Heat-bath dynamics of the paths of a 3-state Markov chain

A doubly infinite sequence of the letters a, b, c is a stationary Markov chain, whose transition matrix is [[2,2,1], [2,1,2], [1,3,1]]/5. At rate 1 each site is redrawn given all the others. Bound the generator's gap Δ in equilibrium.

All bounds are rounded outwards (lower ones down, upper ones up). The percentage width comes from the printed bounds, as does the percentage after “at least”, which is rounded down.

Minus the generator is H = Σhᵢ, with projectors hᵢ = 1 − (conditional average over site i). In each context, with a dot for that site, the odds of a:b:c are
4:4:1 in a·a
4:2:3 in a·b
2:4:1 in a·c
2:1:1 in b·a
4:1:6 in b·b
1:1:1 in b·c
2:6:1 in c·a
2:3:3 in c·b
1:6:1 in c·c

Path coupling gives Δ ≥ κ if a one-site difference between two copies always heals faster, by κ, than it spreads. The difference heals at rate 1, and spreads at the total variation by which it shifts a neighbour's law. When the site beyond is a, b, c, that is:
difference | left | right | worst total
a/b | 2/9, 13/44, 7/24 | 7/36, 7/33, 5/21 | 493/924
a/c | 10/63, 1/6, 7/72 | 2/9, 7/36, 5/28 | 7/18
b/c | 22/63, 8/33, 3/8 | 5/12, 25/88, 5/12 | 19/24
So κ = 1 − 19/24 = 5/24.

On 2 free sites (in parentheses) between fixed ones, the slowest blocks of H are
c(aa,ab,ac,ba,bb,bc,ca,cb,cc)a: [[96,−32,−8,−48,0,0,−8,0,0], [−32,94,−8,0,−27,0,0,−27,0], [−32,−32,127,0,0,−54,0,0,−9], [−16,0,0,60,−18,−18,−8,0,0], [0,−18,0,−36,99,−18,0,−27,0], [0,0,−9,−36,−18,72,0,0,−9], [−16,0,0,−48,0,0,120,−48,−8], [0,−18,0,0,−27,0,−16,69,−8], [0,0,−9,0,0,−54,−16,−48,127]]/72, eigenvalues 0, 0.653, 0.918, 1.08, 1.35, …
c(aa,ab,ac,ba,bb,bc,ca,cb,cc)c: [[752,−288,−72,−336,0,0,−56,0,0], [−144,594,−72,0,−189,0,0,−189,0], [−144,−288,873,0,0,−378,0,0,−63], [−112,0,0,504,−168,−168,−56,0,0], [0,−126,0,−168,651,−168,0,−189,0], [0,0,−63,−168,−168,462,0,0,−63], [−112,0,0,−336,0,0,889,−378,−63], [0,−126,0,0,−189,0,−63,441,−63], [0,0,−63,0,0,−378,−63,−378,882]]/504, eigenvalues 0, 0.645, 0.922, 1.08, 1.36, …

A short certificate, checked exactly, is M = {h₁,h₂} + ΣᵢΣ_P aᵢ(P) Pᵢ ≥ 0, where h = ΣP, with one projector P for each context:
context | a₁, a₂ | 1 − Σa
a·a, a·c | 0.3, 0.32 | 0.38
a·b, c·c | 0.35, 0.27 | 0.38
b·a | 0.25, 0.37 | 0.38
b·b, c·b | 0.38, 0.24 | 0.38
b·c | 0.22, 0.4 | 0.38
c·a | 0.32, 0.3 | 0.38
The anticommutators have total weight 1 at distance 1, as in H², and farther terms commute and have products ≥ 0. So the translates of M add up to at most H² − 0.38H, and Δ ≥ 0.38.

The transfer matrix on a, b, c is [[2,2,1], [2,1,2], [1,3,1]]/5. From (x − 1)(25x² + 5x − 1) = 0 its top eigenvalue is 1, with left vector (10, 11, 8) and right (1, 1, 1). So P(aa) = 4/29, P(ab) = 4/29, P(ac) = 2/29, P(ba) = 22/145, P(bb) = 11/145, P(bc) = 22/145, P(ca) = 8/145, P(cb) = 24/145, P(cc) = 8/145.

Upper bounds. A test function Σₓe^(ikx)uₓ gives Δ ≤ f/S, its Dirichlet form over its variance, per site. Below, [w] is 1 where the string w occurs and 0 elsewhere. For u = [b] − [c] at k = π, f sums probability × rate × |change|² over one direction of each move that contributes: a(b→a)a 8/145 × 4/9 × 1; a(b→a)b 4/145 × 4/9 × 1; a(b→a)c 8/145 × 2/7 × 1; a(c→a)a 2/145 × 4/9 × 1; a(c→a)b 6/145 × 4/9 × 1; a(c→a)c 2/145 × 2/7 × 1; a(c→b)a 2/145 × 4/9 × 4; a(c→b)b 6/145 × 2/9 × 4; a(c→b)c 2/145 × 4/7 × 4; b(b→a)a 22/725 × 1/2 × 1; b(b→a)b 11/725 × 4/11 × 1; b(b→a)c 22/725 × 1/3 × 1; b(c→a)a 22/725 × 1/2 × 1; b(c→a)b 66/725 × 4/11 × 1; b(c→a)c 22/725 × 1/3 × 1; b(c→b)a 22/725 × 1/4 × 4; b(c→b)b 66/725 × 1/11 × 4; b(c→b)c 22/725 × 1/3 × 4; c(b→a)a 48/725 × 2/9 × 1; c(b→a)b 24/725 × 1/4 × 1; c(b→a)c 48/725 × 1/8 × 1; c(c→a)a 8/725 × 2/9 × 1; c(c→a)b 24/725 × 1/4 × 1; c(c→a)c 8/725 × 1/8 × 1; c(c→b)a 8/725 × 2/3 × 4; c(c→b)b 24/725 × 3/8 × 4; c(c→b)c 8/725 × 3/4 × 4. S is the Fourier sum of the covariances at all distances, and both come from unrounded values. The best few distinct bounds from each length of string, with k the best multiple of π/2 or π/3 for each u:
u | mean | covariance at distance 0, 1, … | k | S | f | Δ ≤
[b] | 11/29 | 198/841, −286/4205, 484/21025 | π | 242/551 | 701/3654 | 0.437
[c] | 8/29 | 168/841, −88/4205, 256/21025 | π | 8/29 | 37/210 | 0.639
[a] − [b] | −1/29 | 608/841, −324/4205, 932/21025 | π | 552/551 | 773/1218 | 0.634
[b] − [c] | 3/29 | 542/841, −828/4205, 274/4205 | π | 678/551 | 1591/3045 | 0.425
[bc] | 22/145 | 0.129, −484/21025, 0.0134 | π | 154/725 | 67/406 | 0.777
[cb] | 24/145 | 0.138, −576/21025, 0.0123 | π | 3144/13775 | 126/725 | 399/524
[bcb] | 66/725 | 0.0827, −0.00829, 0.0136 | π | 0.138 | 0.121 | 0.877
[cbc] | 48/725 | 0.0618, −0.00438, 0.0115 | π | 0.09799 | 0.1037 | 1.06
Optimizing u on 2, 3, 4, 5 sites (6, 18, 54, 162 parameters, 0.1 s) gives Δ ≤ 0.40856, 0.407995, 0.407993, 0.407993 at k = π.

Lower bounds. Let εₘ be the least nonzero level of m consecutive terms with the worst fixed boundary. Terms more than 1 apart commute, so their products are ≥ 0, and ‖h‖ ≤ 1. Squaring the block and adding its translates, as Knabe did, then gives Δ ≥ (mεₘ − 1)/(m − 1). Gosset and Mozgunov's weights j(m + 1 − j) on the terms give (35/32)(ε₅ − 1/7) at m = 5. More flexibly, a semidefinite program makes Σᵢⱼhᵢhⱼ/(m − |i − j|) − γΣhᵢ/m + Y⊗1 − 1⊗Y ≥ 0 on the block, where Y acts on the excited states of m − 1 terms, within each class of strings that they connect. Over all translates Y cancels and only distant products are missing, so H² ≥ γH and Δ ≥ γ.
m | largest matrix | εₘ ≥ | that boundary | Knabe | Gosset–Mozgunov | unknowns in Y | γ | seconds
2 | 9 | 0.6449 | c…c | 0.2898 | 0.2898 | 27 | 0.4002 | 0.04
3 | 27 | 0.5529 | c…c | 0.329 | 0.351 | 324 | 0.40722 | 0.1
4 | 81 | 0.5036 | c…c | 0.338 | 0.361 | 3159 | 0.407982 | 9
5 | 243 | 0.4765 | c…c | 0.345 | 0.364 | – | not run | 0.3

What mattered at m = 3. Each version of that inequality is limited by a worst block state (uncertified), whose products at distance 0, 1, … add up to about the best γ, in units of its energy. With Y = 0 it has 25, 50, 25% of its energy on successive terms, whereas Y forces equal shares.
version | % of its energy in the leading contexts | products by distance | γ
Y = 0 | c·c: 18, c·b: 17, b·c: 15, a·c: 12, the rest: 38 | 1.000, −0.671, 0.002 | 0.330
no products beyond distance 1 | a·a: 13, b·b: 13, b·a: 12, a·b: 12, the rest: 50 | 1.000, −0.598 | 0.4019
full | c·b: 13, a·a: 13, a·b: 12, b·c: 12, the rest: 50 | 1.000, −0.594, 0.001 | 0.40722

So 0.407982 ≤ Δ ≤ 0.407993, a width of 0.0027% of the upper bound. The level ε₅ exceeds Δ by at least 16%.